Order of two Bloch levels at Γ in a rectangular lattice with plane group p2gg

A particle in the infinite continuum has H = −∇² + V, with

V = 0.3 C₁ − 0.4 C₂ − 0.4 C₃
C₁ = cos x cos y
C₂ = cos 2x
C₃ = sin 2x sin y

The coordinates are the phases bᵢ·r of the cell's reciprocal basis, so ∇² = ∂x² + 2∂y², with energies in units of ħ²b₁²/2m. Reciprocal vectors G = (h, j) have integer entries, and |G|² = h² + 2j².

At Bloch vector k = (0, 0), sector A is even under (x, y) → (−x, −y), and odd under (x + π, −y + π). Sector B is even under (−x + π, y + π), and odd under (x + π, −y + π). Bound their lowest levels, E_A and E_B, and Δ = E_B − E_A.

Bounds are rounded outwards (lower ones down, upper ones up). Percentages, and bounds on Δ for this V, come from the printed numbers.

Term by term V ≥ −(0.3×1 + 0.4×1 + 0.4×1) = −1.1, and subdividing the cell proves V ≥ v = −0.702.

Sector A has symmetrized waves of kinetic energy 1, 2, 3, …, of which eight are needed.

function | kinetic energy t | mean square
f₁ = cos x | 1 | 1/2
f₂ = cos y | 2 | 1/2
f₃ = sin x sin y | 3 | 1/4
f₄ = cos 2x cos y | 6 | 1/4
f₅ = cos 3x | 9 | 1/2
f₆ = cos x cos 2y | 9 | 1/4
f₇ = sin 3x sin y | 11 | 1/4
f₈ = sin 2x sin 2y | 12 | 1/4

C₁f₁ = (1/2) f₂ + (1/2) f₄
C₂f₁ = (1/2) f₁ + (1/2) f₅
C₃f₁ = (1/2) f₃ + (1/2) f₇
Vf₁ = −0.2 f₁ + 0.15 f₂ − 0.2 f₃ + 0.15 f₄ − 0.2 f₅ − 0.2 f₇
C₁f₂ = (1/2) f₁ + (1/2) f₆
C₂f₂ = f₄
C₃f₂ = (1/2) f₈
Vf₂ = 0.15 f₁ − 0.4 f₄ + 0.15 f₆ − 0.2 f₈

So f₁ has energy θ = 1 − 0.2 = 0.8, and squared couplings (after normalization) w₂ = 0.15² = 0.0225, w₃ = 0.2²/2 = 0.02, w₄ = 0.15²/2 = 0.01125, w₅ = 0.2² = 0.04 and w₇ = 0.2²/2 = 0.02. Orthogonal to f₁ and f₂, H ≥ t + v ≥ 3 − 0.702 = 2.298. So E = 0.757 is a lower bound if the Schur complement of H − E on f₁ and f₂ is nonnegative. Each other function lowers that by at most the product of its couplings over t + v − E, which leaves 1/2 × [[a, b], [b, c]], with
a = 0.043 − 0.02/1.541 − 0.01125/4.541 − 0.04/7.541 − 0.02/9.541 ≥ 0.02014
c = 1.243 − 0.08/4.541 − 0.01125/7.541 − 0.02/10.541 ≥ 1.22199
|b| = |0.15 + 0.03/4.541| ≤ 0.15661
As a > 0 and ac ≥ b², E_A ≥ 0.757. From above, f₁ + u f₂ has energy (0.8 + 0.3 u + 2 u²)/(1 + u²), and u = −0.12 gives E_A ≤ 0.7816.

Sector B starts at t = 1, 3, 6, …, of which nine are needed.

function | t | mean square
g₁ = sin x | 1 | 1/2
g₂ = cos x sin y | 3 | 1/4
g₃ = sin 2x cos y | 6 | 1/4
g₄ = sin 2y | 8 | 1/2
g₅ = sin 3x | 9 | 1/2
g₆ = sin x cos 2y | 9 | 1/4
g₇ = cos 3x sin y | 11 | 1/4
g₈ = cos 2x sin 2y | 12 | 1/4
g₉ = sin 3x cos 2y | 17 | 1/4

C₁g₁ = (1/2) g₃
C₂g₁ = −(1/2) g₁ + (1/2) g₅
C₃g₁ = (1/2) g₂ − (1/2) g₇
Vg₁ = 0.2 g₁ − 0.2 g₂ + 0.15 g₃ − 0.2 g₅ + 0.2 g₇
C₁g₂ = (1/4) g₄ + (1/4) g₈
C₂g₂ = (1/2) g₂ + (1/2) g₇
C₃g₂ = (1/4) g₁ + (1/4) g₅ − (1/4) g₆ − (1/4) g₉
Vg₂ = −0.1 g₁ − 0.2 g₂ + 0.075 g₄ − 0.1 g₅ + 0.1 g₆ − 0.2 g₇ + 0.075 g₈ + 0.1 g₉

Here θ = 1 + 0.2 = 1.2, and w₂ = 0.2²/2 = 0.02, w₃ = 0.15²/2 = 0.01125, w₅ = 0.2² = 0.04 and w₇ = 0.2²/2 = 0.02. Keeping g₁ and g₂, with E = 1.1768 below 6 − 0.702:
a = 0.0232 − 0.01125/4.1212 − 0.04/7.1212 − 0.02/9.1212 ≥ 0.01266
c = 0.8116 − 0.005625/6.1212 − 0.015/7.1212 − 0.02/9.1212 − 0.0028125/10.1212 − 0.005/15.1212 ≥ 0.80577
|b| = |−0.1 − 0.02/7.1212 + 0.02/9.1212| ≤ 0.10062
As a > 0 and ac ≥ b², E_B ≥ 1.1768. From above, g₁ + u g₂ has energy (1.2 − 0.2 u + 1.4 u²)/(1 + 0.5 u²), and u = 0.12 gives E_B ≤ 1.1877.

So far 0.3952 ≤ Δ ≤ 0.4307, which already puts A lower. Now let P project on a sector's n functions of least kinetic energy, listed above or not. Ritz's upper bound ignores the rest. Schur's lower bound keeps the couplings to them, but lowers V to −0.702 among them. Aronszajn's lowers W = V + 0.702 ≥ 0 to WP(PWP)⁻¹PW, and also bounds the second level, which Temple's inequality needs.

sector | n | Ritz (upper) | Schur | Aronszajn | Temple | (upper − best lower)/splitting | time
A | 1 | 0.800 | 0.737 | 0.743 | 0.601 | 14% | 3 ms
A | 3 | 0.774 | 0.761 | 0.762 | 0.708 | 2.9% | 3 ms
A | 7 | 0.762899 | 0.762836 | 0.762837 | 0.762305 | 0.015% | 4 ms
A | 17 | 0.76284054 | 0.76284044 | 0.76284044 | 0.76283835 | 2.4×10⁻⁵% | 5 ms
B | 1 | 1.200 | 1.171 | 1.172 | 1.119 | 6.7% | 3 ms
B | 3 | 1.1853 | 1.1771 | 1.1772 | 1.1472 | 2.0% | 15 ms
B | 7 | 1.177848 | 1.177833 | 1.177833 | 1.177716 | 0.0036% | 10 ms
B | 16 | 1.17783422 | 1.17783417 | 1.17783417 | 1.17783331 | 1.2×10⁻⁵% | 6 ms

Hence 0.41499363 ≤ Δ ≤ 0.41499378, and A is lower. Among all the levels at this k (uncertified), E_A is band 2 and E_B is band 3.

First-order perturbation theory gives Δ = 0.4. Second order gives 0.8 − 0.0225/1 − 0.02/2 − 0.01125/5 − 0.04/8 − 0.02/10 ≈ 0.75825 for A, which is provably too low, by about 1.1% of |Δ|. For B it gives 1.2 − 0.02/2 − 0.01125/5 − 0.04/8 − 0.02/10 ≈ 1.18075, which is provably too high, by about 0.70% of |Δ|.

By Hellmann–Feynman, ⟨C⟩ is a level's slope in that term's amplitude. The means in the converged states are uncertified, and the last column is proved.

term | mean in f₁ | in state A | in g₁ | in state B | Δ without the term
C₁ | 0 | −0.15 | 0 | −0.02 | [0.395, 0.396]
C₂ | 1/2 | 0.52 | −1/2 | −0.47 | [0.0216, 0.0217]
C₃ | 0 | 0.05 | 0 | 0.07 | [0.419, 0.420]